The best shape of cluster for the pair-hopping model on the square lattice at n = 1

Spin-½ electrons move on an infinite two-dimensional lattice. The bond vectors, in the lattice basis, are (1,0), (0,1). Each site has four bonds.

  H = Σ_bonds [−t T_ij − W P_ij] + Σ_sites (U/2) q_i²,

with T_ij = Σ_σ (c†_iσ c_jσ + h.c.), q_i = n_i − 1 and P_ij = c†_i↑ c†_i↓ c_j↓ c_j↑ + h.c. Here t = 1, W = −1 and U = 2. There is n = 1 electron per site, and e is the ground-state energy per site.

Which of these clusters of seven sites gives the highest lower bound on e? Sites are named by position, so 10 is the site at (1,0).
  (a) 01 02 03 10 11 13 21
  (b) 02 10 11 12 13 22 32
  (c) 01 02 10 11 21 22 31
  (d) 00 01 02 10 12 20 21
  (e) 01 02 03 10 11 12 22
  (f) 01 02 03 10 11 12 21
  (g) 00 01 02 10 11 12 20
  (h) 01 02 10 11 12 20 21
  (i) 00 01 02 10 11 12 21

Bounds are rounded outwards (lower ones down, upper ones up). Gaps come from the printed numbers.

Averaging a ground state over the lattice's symmetries keeps its energy and gives equivalent terms equal means. So if a cluster operator h has the same total coefficient, for each type of term, as one cell of H, then e = ⟨h⟩, which is at least the lowest level λ of h over all sectors of particle number and Sᶻ. Particle–hole symmetry makes a chemical potential unnecessary. A cluster's means refer to the lowest state of h, or to a mixture if there are several. A cell has two bonds, so with the sites numbered as listed, equal weights are:
cluster | bonds | shape | weight of a bond | of a site
(a) | 12 15 23 36 45 57 | tree | 1/3 | 1/7
(b) | 14 23 34 45 46 67 | tree | 1/3 | 1/7
(c) | 12 14 34 45 56 57 | tree | 1/3 | 1/7
(d) | 12 14 23 35 46 67 | path | 1/3 | 1/7
(e) | 12 15 23 26 45 56 67 | 4-ring, three dangling sites | 2/7 | 1/7
(f) | 12 15 23 26 45 56 57 | 4-ring, three dangling sites | 2/7 | 1/7
(g) | 12 14 23 25 36 45 47 56 | two 4-rings, one dangling site | 1/4 | 1/7
(h) | 12 14 25 34 36 45 47 67 | two 4-rings | 1/4 | 1/7
(i) | 12 14 23 25 36 45 56 57 | two 4-rings, one dangling site | 1/4 | 1/7

Upper bounds come from trial states. Uncorrelated sites, filled at random so as to minimize just the on-site terms, have energy 0. A Hartree–Fock state in a doubled cell (local spins up to 0.24, hardly any net spin) gives e ≤ −0.9891. Separate strips holding 7/8 of the bonds, in matrix-product states of bond dimension 50, give e ≤ −0.8991. A gap is the distance from a lower bound to −0.9891, relative to the energy 0.9891 gained over the uncorrelated sites.

N lists the particle numbers in one optimal mixture, with uncertified probabilities.
cluster | equal weights | optimized weights | gap | N | seconds
(a) | −1.8283 | −1.6448 | 66% | 6 (0.11), 7 (0.78), 8 (0.11) | 2
(b) | −1.7836 | −1.4175 | 43% | 6 (0.18), 7 (0.64), 8 (0.18) | 1
(c) | −1.8048 | −1.6246 | 64% | 6 (0.202), 7 (0.585), 8 (0.213) | 1
(d) | −1.9027 | −1.8530 | 87% | 6 (0.144), 7 (0.713), 8 (0.143) | 0.7
(e) | −1.6303 | −1.4347 | 45% | 6 (0.485), 7 (0.028), 8 (0.487) | 2
(f) | −1.4783 | −1.3732 | 39% | 6 (0.22), 7 (0.56), 8 (0.22) | 2
(g) | −1.4958 | −1.4073 | 42% | 6 (0.203), 7 (0.594), 8 (0.203) | 2
(h) | −1.4457 | −1.3430 | 36% | 6 (0.25), 7 (0.50), 8 (0.25) | 0.8
(i) | −1.4996 | −1.3871 | 40% | 6 (0.01), 7 (0.98), 8 (0.01) | 1

Cluster (h) is best either way. Reweighting helps (b) most, by 0.3661.

The weights of (d) round to
  h = −0.99(T_12 + T_14)/2 − 0.71(T_23 + T_46)/2 − 0.3(T_35 + T_67)/2 + 0.97(P_12 + P_14)/2 + 0.7(P_23 + P_46)/2 + 0.33(P_35 + P_67)/2 + 0.26 q_1² + 0.44(q_2² + q_4²)/2 + 0.25(q_3² + q_6²)/2 + 0.05(q_5² + q_7²)/2.
With 0, 1, 2, … electrons the lowest levels are about 1.00, −0.01, −0.80, −1.24, −1.60, −1.74, −1.853, −1.853, −1.853, −1.74, −1.60, −1.24, −0.80, −0.01, 1.00. The proved minimum gives e ≥ −1.8531. A separate certificate, not shown, has less rounded coefficients, and its own minimum over all particle numbers gives −1.8530.

The weights of (f) round to
  h = −0.52(T_12 + T_26)/2 − 0.88(T_15 + T_56)/2 − 0.1 T_23 − 0.5(T_45 + T_57)/2 + 0.46(P_12 + P_26)/2 + 0.86(P_15 + P_56)/2 + 0.11 P_23 + 0.57(P_45 + P_57)/2 + 0.34(q_1² + q_6²)/2 + 0.19 q_2² + 0.01 q_3² + 0.04(q_4² + q_7²)/2 + 0.42 q_5².
The levels are about 1.00, −0.06, −0.86, −1.13, −1.328, −1.366, −1.373, −1.373, −1.373, −1.366, −1.328, −1.13, −0.86, −0.06, 1.00. The proved minimum gives e ≥ −1.3733. A separate certificate with less rounded coefficients gives −1.3732.

For (h), h is the sum over rows of the coefficient times the average of the operators.
operators | equal share | mean at equal shares (uncertified) | optimized coefficient, rounded
T_ij, total −2:
  T_12, T_25, T_36, T_67 | 1/2 | 1.10 | −0.44
  T_14, T_34, T_45, T_47 | 1/2 | 0.75 | −1.56
q_i², total 1:
  q_1², q_3², q_5², q_7² | 4/7 | 0.54 | 0.47
  q_2², q_6² | 2/7 | 0.49 | 0.07
  q_4² | 1/7 | 0.56 | 0.46
P_ij, total 2:
  P_12, P_25, P_36, P_67 | 1/2 | −0.03 | 0.2
  P_14, P_34, P_45, P_47 | 1/2 | −0.09 | 1.8
The levels are about 1.00, −0.10, −0.85, −1.06, −1.25, −1.28, −1.343, −1.343, −1.343, −1.28, −1.25, −1.06, −0.85, −0.10, 1.00. The proved minimum gives e ≥ −1.3431. A separate certificate with less rounded coefficients gives −1.3430. Equal weights let ⟨T_12⟩ exceed ⟨T_14⟩ by 0.35, and the optimum brings both to about 0.89.

The gap 0.3539 of (h) splits among the terms of H by the difference of their uncertified means:
term | coefficient per site | mean in the bound | in the best trial state | part of the gap
T_ij | −2 | 0.8913 | 0.7604 | 0.262
q_i² | 1 | 0.4103 | 0.3871 | −0.023
P_ij | 2 | 0.0147 | 0.0723 | 0.115

Two shapes can share H, each adding its own λ. Pairing (h) with (a), (b), (c), (d), (e), (f), (g) or (i) gains nothing at this precision.

Result: −1.3430 ≤ e ≤ −0.9891, a gap of 36%. The lower bound comes from the separate certificate for cluster (h).

With U and W tripled, the optimized bounds become (a) −0.9355, (b) −0.7801, (c) −0.8502, (d) −1.1286, (e) −0.8018, (f) −0.7745, (g) −0.7971, (h) −0.7464 and (i) −0.7242, so now (i) is best.